Nucleation of superconductivity in a film in a stepped magnetic field

The linearized Ginzburg–Landau operator H = −∂²/∂x² + (−i∂/∂y − A(x))² acts in the continuum strip, with ∂ψ/∂x = 0 at x = 0 and ∂ψ/∂x = −½ψ at x = 3. The field B = A′ is 2 for 0 < x < 2 and 0 for 2 < x < 3, and A(0) = 0. Enclose E, the bottom of the spectrum.

Bounds are rounded outwards (lower ones down, upper ones up), and the least values of G and the parabolas' minima are rounded down. Gaps come from the printed numbers.

Here A = 2x and 4 in turn. For ψ = e^(iky)f(x), the potential for f is (A − k)², with lowest level E(k).

From above, take f = −9 + 20x − 4x² on 0.5 < x < 3, and 0 elsewhere.
x | ∫f² | ∫f′² | ∫Af² | ∫A²f²
0.5 to 2 | 1503/10 | 168 | 1881/4 | 107073/70
2 to 3 | 3683/15 | 16/3 | 14732/15 | 58928/15
The best k is ⟨A⟩ ≈ 3.66918, with energy 0.4379 + 13.7890 − 13.4629 + 0.2842 (the last from the boundary), so E ≤ 1.049.

At k = 3.8, for any continuous F, expanding ∫(f′ + Ff)² ≥ 0 bounds E(k) by the least of G = F′ − F² + (A − 3.8)².
x | F | G | least
0 to 0.25 | −7x | 7.44 − 15.2x − 45x² | 0.827
0.25 to 0.5 | −1.26 − 1.96x | 10.8924 − 20.1392x + 0.1584x² | 0.862
0.5 to 0.75 | −2.38 + 0.28x | 9.0556 − 13.8672x + 3.9216x² | 0.861
0.75 to 1 | −3.04 + 1.16x | 6.3584 − 8.1472x + 2.6544x² | 0.865
1 to 1.25 | −3.36 + 1.48x | 4.6304 − 5.2544x + 1.8096x² | 0.889
1.25 to 1.5 | −3.41 + 1.52x | 4.3319 − 4.8336x + 1.6896x² | 0.874
1.5 to 1.75 | −3.35 + 1.48x | 4.6975 − 5.284x + 1.8096x² | 0.843
1.75 to 2 | −3.07 + 1.32x | 6.3351 − 7.0952x + 2.2576x² | 0.832
2 to 2.25 | −2.43 + x | −4.8649 + 4.86x − x² | 0.855
2.25 to 2.5 | −2.07 + 0.84x | −3.4049 + 3.4776x − 0.7056x² | 0.847
2.5 to 2.75 | −2.07 + 0.84x | −3.4049 + 3.4776x − 0.7056x² | 0.822
2.75 to 3 | −2.62 + 1.04x | −5.7844 + 5.4496x − 1.0816x² | 0.830
The boundary terms have the right sign, as F(0) = 0 ≥ 0 and F(3) = 0.5 ≤ 0.5, so E(3.8) ≥ 0.822, against an uncertified estimate of 0.923.

A ranges from 0 to 4, and beyond those k the potential only rises. In between, E(k) − k² is a minimum of functions linear in k, so it's concave and lies above its chords. Fine step potentials bound E(k) at each node:
k | E(k) ≥ | parabola below E back to the last node (rounded) | its minimum
0 | 1.999 | – | –
1.1 | 1.177 | k² − 1.8473k + 1.9990 | 1.145 at 0.92
2 | 1.484 | k² − 2.7589k + 3.0018 | 1.098 at 1.38
3.1 | 1.203 | k² − 5.3555k + 8.1949 | 1.024 at 2.68
3.7 | 0.924 | k² − 7.2650k + 14.1145 | 0.919 at 3.63
4 | 0.966 | k² − 7.5600k + 15.2060 | 0.917 at 3.78
The weakest stretch, 3.7 to 4, gives E ≥ 0.917.

Finite elements at k = 3.763 give E ≤ 0.921914. Adding nodes where the bound is weakest, with each E(k) bounded to five places:
nodes | weakest k | lower | gap/max abs(B) | seconds
2 | 2.13 | −2.6 | 1.8 | 0.06
4 | 1.13 | 0.72 | 0.10 | 0.1
7 | 3.63 | 0.9203 | 8.1e-4 | 0.2
9 | 3.77 | 0.921845 | 3.5e-5 | 0.2
With 9 nodes, the parabolas stay above the unrounded upper bound outside [3.7, 3.78], so any minimizing k lies there.

At k = 3.763, ⟨x⟩ ≈ 2.22, ⟨(A − k)²⟩ ≈ 0.235 and E″ ≈ 1.5, and the regions hold 0.3147 and 0.6853 of the state (uncertified).